# A lower bound from separate bonds, with squares for the couplings between them: 4 electrons in 4 orbitals of ScO(OH)₂⁻ with its Sc–O5 bond stretched to 2.20 Å

ScO(OH)₂⁻, trigonal planar at the metal, with its Sc–O5 bond stretched from 1.91 to 2.20 Å. Bond lengths in Å: Sc–O2 1.65. We keep 4 electrons in 4 atom-centred combinations of RHF/def2-SVP orbitals, and freeze the other 44. They are 1 = p(O2), 2 = dxy(Sc), 3 = p′(O2), 4 = d(Sc). Only the Coulomb integrals (pp|qq) and the larger exchange integrals (pq|pq) are kept, and the mean field of the others is included in h.

H = Σ h_pq E_pq + ½ Σ (pq|rs) (E_pq E_rs − δ_qr E_ps), where E_pq = a†_p↑ a_q↑ + a†_p↓ a_q↓. It is defined by these rounded integrals, in millihartree, with h_pq = h_qp and (pq|rs) = (qp|rs) = (rs|pq). Any others are zero.
h11 = −2009, h22 = −882, h33 = −2011, h44 = −790, h12 = 2, h14 = 147, h23 = 131, h24 = 2
(11|11) = 732, (11|22) = 310, (11|33) = 659, (11|44) = 316, (22|22) = 559, (22|33) = 317, (22|44) = 517, (33|33) = 730, (33|44) = 309, (44|44) = 563
(13|13) = 36

Proved bounds are rounded outwards, the gaps between them come from the printed numbers, and a number after “at most” is rounded up. Means, estimates and other approximate numbers below are rounded one at a time, so a list of them can miss its exact total in the last digit, and one that shows as zero may just be small. The bounds and gains that are used to compare choices come from unrounded coefficients, so a proof with rounded ones can differ from them. Choices that are combined are tuned again together, so their gains do not simply add.

The aim is to bound the lowest energy E of 4 electrons from below, while solving nothing larger than two orbitals. Write E12 for E_pq with p = 1 and q = 2, n1 = E11, T12 = E12 + E21, d1 = n1 (n1 − 1)/2 for double occupation, and |X|² = X†X.

An exchange integral K = (pq|pq) contributes −½ K n_p n_q − 2K S_p·S_q + K P_pq to H, where S_p is the spin in orbital p and P_pq = (E_pq² + E_qp²)/2 moves a pair. Between fragments, count its first term as part of the Coulomb repulsion.

## Choosing the fragments

Keep together pairs of orbitals that form bonds in the Hartree–Fock state, and give each fragment the number of electrons that it has there, rounded:
A: orbitals 1 and 4, joined by h14 = 147, with two electrons
B: orbitals 2 and 3, joined by h23 = 131, with two electrons
Solving each bond in the mean field of the rest gives occupations near m = (1.8, 0.3, 1.7, 0.2). The potential that these put on each orbital from the other fragments is (1182.7, 661.4, 1215.6, 680.4). Measure each fragment's excess of electrons Q, and each bond's dipole D, from them:
QA = n1 + n4 − 2, QB = n2 + n3 − 2
DA = (n1 − n4)/2 − 0.8, DB = (n2 − n3)/2 + 0.7

Then, with the mean field's double counting as the constant,
H = −2264.94 + HA + HB + W + 2 T12 + 2 T24 − 72 S1·S3 + 36 P13
HA = −826.3 n1 − 109.6 n4 + 732 d1 + 563 d4 + 316 n1 n4 + 147 T14
HB = −220.6 n2 − 795.4 n3 + 559 d2 + 730 d3 + 317 n2 n3 + 131 T23
W = 444.25 QA QB − 61.5 QA DB + 62.5 QB DA − 539 DA DB

## A trial state

Each bond's lowest singlet comes from a 3 × 3 matrix. With the electrons created in the order of their orbitals, up before down, the fragments' states are close to
φA = 50|20⟩ − 19|↑↓⟩ + 19|↓↑⟩ + 4|02⟩, with ⟨HA⟩ ≈ −1033.6 and ⟨DA²⟩ ≈ 0.19
φB = 6|20⟩ − 24|↑↓⟩ + 24|↓↑⟩ + 50|02⟩, with ⟨HB⟩ ≈ −991.7 and ⟨DB²⟩ ≈ 0.24
From the unrounded means, their product Φ has an energy of about −4289.7. Mixing in a little of what the couplings do to it, in amounts that are tuned numerically with the whole of H, gives
ψ = (1 + 0.35 DA DB) Φ
and summing exactly over its determinants shows that E ≤ −4300.6.

## A first bound

Each T lies between −2 and 2, so the hops between fragments contribute at least −8. Each P_pq − 2 S_p·S_q is at least −1, as its two parts act on different occupations, so the exchange contributes at least −36. W has only cross terms, and since 2xy ≥ −x² − y², it becomes a sum of squares once enough of each Q² and D² is added. What is added is subtracted from that fragment's Hamiltonian. The amounts are tuned numerically. A Q² costs nothing so long as the fragment still prefers its own number of electrons, but a D² costs its mean value, so the tuning keeps those small.

Completing squares exactly, with the last Q eliminated, confirms that
W + 306 QA² + 289 QB² + 293 DA² + 273 DB² ≥ 0.
Subtract from each fragment's Hamiltonian all the terms that were added for it to complete squares, and also μQ, with μ = 153, which changes nothing as the Q add up to zero. Its lowest levels with each number of electrons, rounded down, are then these.

| fragment | 0 | 1 | 2 | 3 | 4 |
| --- | --- | --- | --- | --- | --- |
| A | −1105.6 | −1074.1 | −1120.8 | −996.4 | −1030.4 |
| B | −983.8 | −1008.7 | −1086.3 | −1021.0 | −1070.8 |

Adding the lowest of each gives E ≥ −2264.94 − 8 − 36 − 1120.8 − 1086.3 = −4516.04.

The lower bound is at most 215.5 below the upper bound. Evaluating each nonnegative part in ψ shows where that slack lies.

| part | slack |
| --- | --- |
| the bound on the hops | 8.0 |
| the bound on the exchange | 36.0 |
| the quadratic form | 106.2 |
| fragment A, above its lowest level | 34.3 |
| fragment B, above its lowest level | 30.9 |
| rounding of the total and of the rows above | 0.1 |

## What to improve

The couplings lower the energy from Φ to ψ by only about 10.9, as they act at second order, while this bound pays for them at first order. The cure is to use squares whose large part gives zero on Φ.

For the hops, it may help to use each bond's bonding and antibonding orbitals, which are nearly full and nearly empty unless the bond is stretched. Name them after the bond, with a star for antibonding. Before normalizing, simple ones are
A = (3, −1) and A* = (1, 3) on orbitals 1 and 4, with ⟨nA*⟩ ≈ 0.01 in φA
B = (1, −2) and B* = (2, 1) on orbitals 2 and 3, with ⟨nB*⟩ ≈ 0.02 in φB
Between the normalized orbitals, the hops are
(4/√50) T(A, B) + (8/√50) T(A, B*) + (8/√50) T(A*, B) + (16/√50) T(A*, B*)

With the best coefficients, better squares would gain this much (computed, not proved).

| better squares for | gain |
| --- | --- |
| the hops as they stand | 6.2 |
| the hops in terms of bonding and antibonding orbitals | 6.7 |
| the exchange | 25.0 |
| the dipoles | 120.0 |

Combined with the exchange and the dipoles, the two ways of treating the hops would gain about 146.3 and 146.8 in all, when tuned together. Treat the hops in terms of bonding and antibonding orbitals, the exchange and the dipoles.

Besides rounding, two things can make a proof fall short: its tuning leaves safety margins, and it doesn't split a coupling between two fragments if either unrounded part would be under a fifth of it.

## Squares for the hops that Pauli's principle blocks

A hop τ T between two nearly full orbitals p and q can hardly act. Summing over spin, |α a_p† − τ a_q†|²/α = τ T_pq + α (2 − n_p) + (τ²/α)(2 − n_q), in which both new terms nearly vanish on Φ. Between two nearly empty orbitals, use |α a_p + τ a_q|²/α in the same way. With α tuned, and rounding up,
(4/√50) T(A, B) + 0.6(2 − nA) + 0.6(2 − nB) ≥ 0
(16/√50) T(A*, B*) + 2.4 nA* + 2.2 nB* ≥ 0

## Squares for the charge transfer

Let [Q > 0] and [Q < 0] project on too many and too few electrons in the fragment of orbital p. Removing an electron from p either starts from Q > 0 or ends at Q < 0, so, summing over spin,
|α a_p [Q > 0] + τ a_q|²/α + |α′ a_p† [Q < 0] − τ a_q†|²/α′ = τ T_pq + α n_p [Q > 0] + (τ²/α) n_q + α′ (2 − n_p) [Q < 0] + (τ²/α′)(2 − n_q).
The terms with α and α′ act only on ionized fragments, whose levels have room to come down. A hop's coefficient can be split into a part τ for each of its ends, to use the room in both fragments. With tuned values, and rounding up,
(8/√50) T(A, B*) + 8 nB* [QB > 0] + 0.2 nA + 3.2(2 − nB*) [QB < 0] + 0.4(2 − nA) ≥ 0
(8/√50) T(A*, B) + 2.2 nB [QB > 0] + 0.6 nA* + 14(2 − nB) [QB < 0] + 0.1(2 − nA*) ≥ 0

## Squares for the exchange

The spin S_p of one orbital in a bond turns the bond's singlet into its triplet. So does the anti-Hermitian spin current S_pq − S_qp, where S_pq = ½ a_p† σ a_q with σ the Pauli matrices. A combination Y of the two annihilates the singlet if, apart from its sign, the current's coefficient is the covalent amplitude divided by the sum of the ionic ones. Rounding that gives
Y1 = S1 + 0.35(S14 − S41)
Y3 = S3 − 0.43(S23 − S32)

For a spin S_r in another fragment, summing over components, |α Y_p + ½ τ S_r|²/α = τ S_p·S_r + α |Y_p|² + (τ²/4α) S_r², and α can grow until an excited level of p's fragment comes down to its ground state. With tuned values, and rounding up,
−38 S1·S3 + 47|Y1|² + 7.7 S3² ≥ 0
−34 S1·S3 + 33|Y3|² + 8.8 S1² ≥ 0

Removing a pair from orbital p, with b_p = a_p↓ a_p↑, either starts from Q > 0 in its fragment or ends at Q < −1. With brackets for the projectors on these, and e_p = 1 − n_p + d_p for an empty orbital, the squares |α b_p [Q > 0] + τ b_q|²/α + |α′ b_p† [Q < −1] + τ b_q†|²/α′ give, after rounding up,
36 P13 + 179 d1 [QA > 0] + 7.3 d3 + 59.5 e1 [QA < −1] + 21.8 e3 ≥ 0

## Squares for the dispersion

Give half of each product of two dipoles to each of its bonds. The terms of W with a dipole are then Σ D V, where the fields are
VA = 62.5 QB − 269.5 DB
VB = −61.5 QA − 269.5 DA
D doesn't vanish on a bond's state φ, but the anti-Hermitian current E_pq − E_qp excites φ in nearly the same way. So R = D + y (E_pq − E_qp) nearly annihilates it, when y minimizes the length of Rφ:
RA = DA + 0.29(E14 − E41), with ⟨|RA|²⟩ ≈ 0.007 in φA
RB = DB + 0.32(E23 − E32), with ⟨|RB|²⟩ ≈ 0.011 in φB
The current drops out of the cross term of the square w |R + V/2w|² = w |R|² + D V + V²/4w, because it commutes with V. That replaces D V by −V²/4w, a polarization energy, and subtracts w |R|² from the bond's Hamiltonian. So w can grow until that brings one of the bond's other levels down to φ. Tuning all the coefficients together gives w = 244 for A and w = 218 for B. What is left of W is its terms with two Q, which we call W′.

## The improved bound

Completing squares exactly, with the last Q eliminated, confirms that
W′ − VA²/976 − VB²/872 + 264 QA² + 271 QB² + 92 DA² + 83 DB² ≥ 0.
Subtract from each fragment's Hamiltonian all the terms that were added for it to complete squares, and also μQ, with μ = 141, which changes nothing as the Q add up to zero. Its lowest levels with each number of electrons, rounded down, are then these.

| fragment | 0 | 1 | 2 | 3 | 4 |
| --- | --- | --- | --- | --- | --- |
| A | −1050.8 | −1064.8 | −1068.9 | −1064.7 | −1051.3 |
| B | −1006.9 | −1030.9 | −1035.4 | −997.5 | −1020.6 |

Adding the lowest of each gives E ≥ −2264.94 − 1068.9 − 1035.4 = −4369.24.

The lower bound is at most 68.7 below the upper bound. Evaluating each nonnegative part in ψ shows where that slack lies.

| part | slack |
| --- | --- |
| the squares for T(A, B) | 0.0 |
| the squares for T(A, B*) | 0.4 |
| the squares for T(A*, B) | 0.2 |
| the squares for T(A*, B*) | 0.1 |
| the squares for S1·S3 | 3.5 |
| the squares for P13 | 5.2 |
| the square with RA | 13.5 |
| the square with RB | 11.9 |
| the quadratic form | 3.7 |
| fragment A, above its lowest level | 15.1 |
| fragment B, above its lowest level | 15.0 |
| rounding of the total and of the rows above | 0.1 |

## Result

So, rounding outwards, −4369.3 ≤ E ≤ −4300.6 is proved for this Hamiltonian. The window is 68.7 millihartree wide. Diagonalizing in floating point gives E ≈ −4302.9, which isn't part of the proof.